The minimal polynomial of an Ising model with Dzyaloshinskii–Moriya terms on an open chain of three sites

Each site has a spin ½ with Pauli matrices X, Y, Z, and a string is a product of these. Without writing a matrix, find the lowest eigenvalue E₀ of
  (a) H = −Z₁Z₂ − Z₂Z₃ + X₁Z₂ − Z₁X₂ + X₂Z₃ − Z₂X₃
  (b) H = 2Z₁Z₂ + 2Z₂Z₃ + X₁Z₂ − Z₁X₂ + X₂Z₃ − Z₂X₃

Bounds are rounded outwards (lower ones down, upper ones up). Percentages come from the rounded numbers as printed, and are rounded up.

(a) In H², only commuting pairs leave cross terms:
  2(−Z₁Z₂)(−Z₂Z₃) = 2Z₁Z₃
  2(−Z₁Z₂)(−Z₂X₃) = 2Z₁X₃
  2(−Z₂Z₃)(X₁Z₂) = −2X₁Z₃
  2(X₁Z₂)(−Z₁X₂) = −2Y₁Y₂
  2(X₁Z₂)(−Z₂X₃) = −2X₁X₃
  2(−Z₁X₂)(X₂Z₃) = −2Z₁Z₃
  2(X₂Z₃)(−Z₂X₃) = −2Y₂Y₃
Multiplying on,
  H² = 6 + 2Z₁X₃ − 2X₁Z₃ − 2Y₁Y₂ − 2X₁X₃ − 2Y₂Y₃
  H³ = −8Z₁Z₂ − 8Z₂Z₃ + 12X₁Z₂ − 8Z₁X₂ + 8X₂Z₃ − 12Z₂X₃ − 4X₂X₃ − 4X₁X₂
  H⁴ = 56 + 24Z₁X₃ − 24X₁Z₃ − 24Y₁Y₂ − 24X₁X₃ − 24Y₂Y₃

Try H⁴ = a + bH + cH² + dH³. Four of the coefficients require
  Z₁X₃: 2c = 24
  X₂X₃: −4d = 0
  constant: a + 6c = 56
  Z₁Z₂: −b − 8d = 0
The only solution is a = −16, b = 0, c = 12, d = 0, and it fits every string. No lower degree works, so the eigenvalues are exactly the roots of x⁴ − 12x² + 16 = (x² − 2x − 4)(x² + 2x − 4). The factor x² + 2x − 4 first vanishes at −1 − √5 ≈ −3.24 and x² − 2x − 4 first vanishes at 1 − √5 ≈ −1.24. The lowest root is −1 − √5 ≈ −3.2361.

Dividing out that root leaves q(x) = x³ + (−1 − √5)x² + (−6 + 2√5)x − 4 + 4√5, with q(E₀) = −40 − 8√5, and the projector on the lowest level is
  q(H)/q(E₀) = (1/4)[1 + (√5/5)Z₁Z₂ + (√5/5)Z₂Z₃ + (−1/2 − √5/10)X₁Z₂ + (√5/5)Z₁X₂ − (√5/5)X₂Z₃ + (1/2 + √5/10)Z₂X₃ + (√5/5)Z₁X₃ − (√5/5)X₁Z₃ − (√5/5)Y₁Y₂ − (√5/5)X₁X₃ − (√5/5)Y₂Y₃ + (1/2 − √5/10)X₂X₃ + (1/2 − √5/10)X₁X₂].
Its trace is 8·(1/4) = 2, the number of ground states, and each coefficient in the bracket is that string's mean over them. As a check, ⟨H⟩ = −√5/5 − √5/5 − 1/2 − √5/10 − √5/5 − √5/5 − 1/2 − √5/10 = −1 − √5.

(b) The cross terms are
  2(2Z₁Z₂)(2Z₂Z₃) = 8Z₁Z₃
  2(2Z₁Z₂)(−Z₂X₃) = −4Z₁X₃
  2(2Z₂Z₃)(X₁Z₂) = 4X₁Z₃
  2(X₁Z₂)(−Z₁X₂) = −2Y₁Y₂
  2(X₁Z₂)(−Z₂X₃) = −2X₁X₃
  2(−Z₁X₂)(X₂Z₃) = −2Z₁Z₃
  2(X₂Z₃)(−Z₂X₃) = −2Y₂Y₃
Multiplying on,
  H² = 12 + 6Z₁Z₃ − 4Z₁X₃ + 4X₁Z₃ − 2Y₁Y₂ − 2X₁X₃ − 2Y₂Y₃
  H³ = 40Z₁Z₂ + 40Z₂Z₃ + 24X₁Z₂ − 8Z₁X₂ + 8X₂Z₃ − 24Z₂X₃ + 8X₂X₃ + 8X₁X₂
  H⁴ = 224 + 144Z₁Z₃ − 96Z₁X₃ + 96X₁Z₃ − 48Y₁Y₂ − 48X₁X₃ − 48Y₂Y₃

Try H⁴ = a + bH + cH² + dH³. Four of the coefficients require
  Z₁Z₃: 6c = 144
  X₂X₃: 8d = 0
  constant: a + 12c = 224
  Z₁Z₂: 2b + 40d = 0
The only solution is a = −64, b = 0, c = 24, d = 0, which fits every string and gives x⁴ − 24x² + 64. The largest x² is 12 + 4√5 ≈ 20.9443, so E₀ = −√(12 + 4√5).

For comparison, take the state (unnormalized, with Z = 1 on ↑):
  2|↑↑↓⟩ − 6|↑↓↑⟩ + 2|↑↓↓⟩ − |↓↑↑⟩ − 5|↓↑↓⟩ − |↓↓↑⟩ on sites 1, 2 and 3, with ⟨X₁Z₂⟩ = −32/71, ⟨Z₁X₂⟩ = 6/71, ⟨Z₁Z₂⟩ = ⟨Z₂Z₃⟩ = −61/71, ⟨X₂Z₃⟩ = −6/71, ⟨Z₂X₃⟩ = 34/71
This gives ⟨H⟩ = 2·(−61/71) + 2·(−61/71) − 32/71 − 6/71 − 6/71 − 34/71 = −322/71 ≤ −4.5352. So −4.5765 ≤ E₀ ≤ −4.5764, and that state misses at most 0.91% of E₀.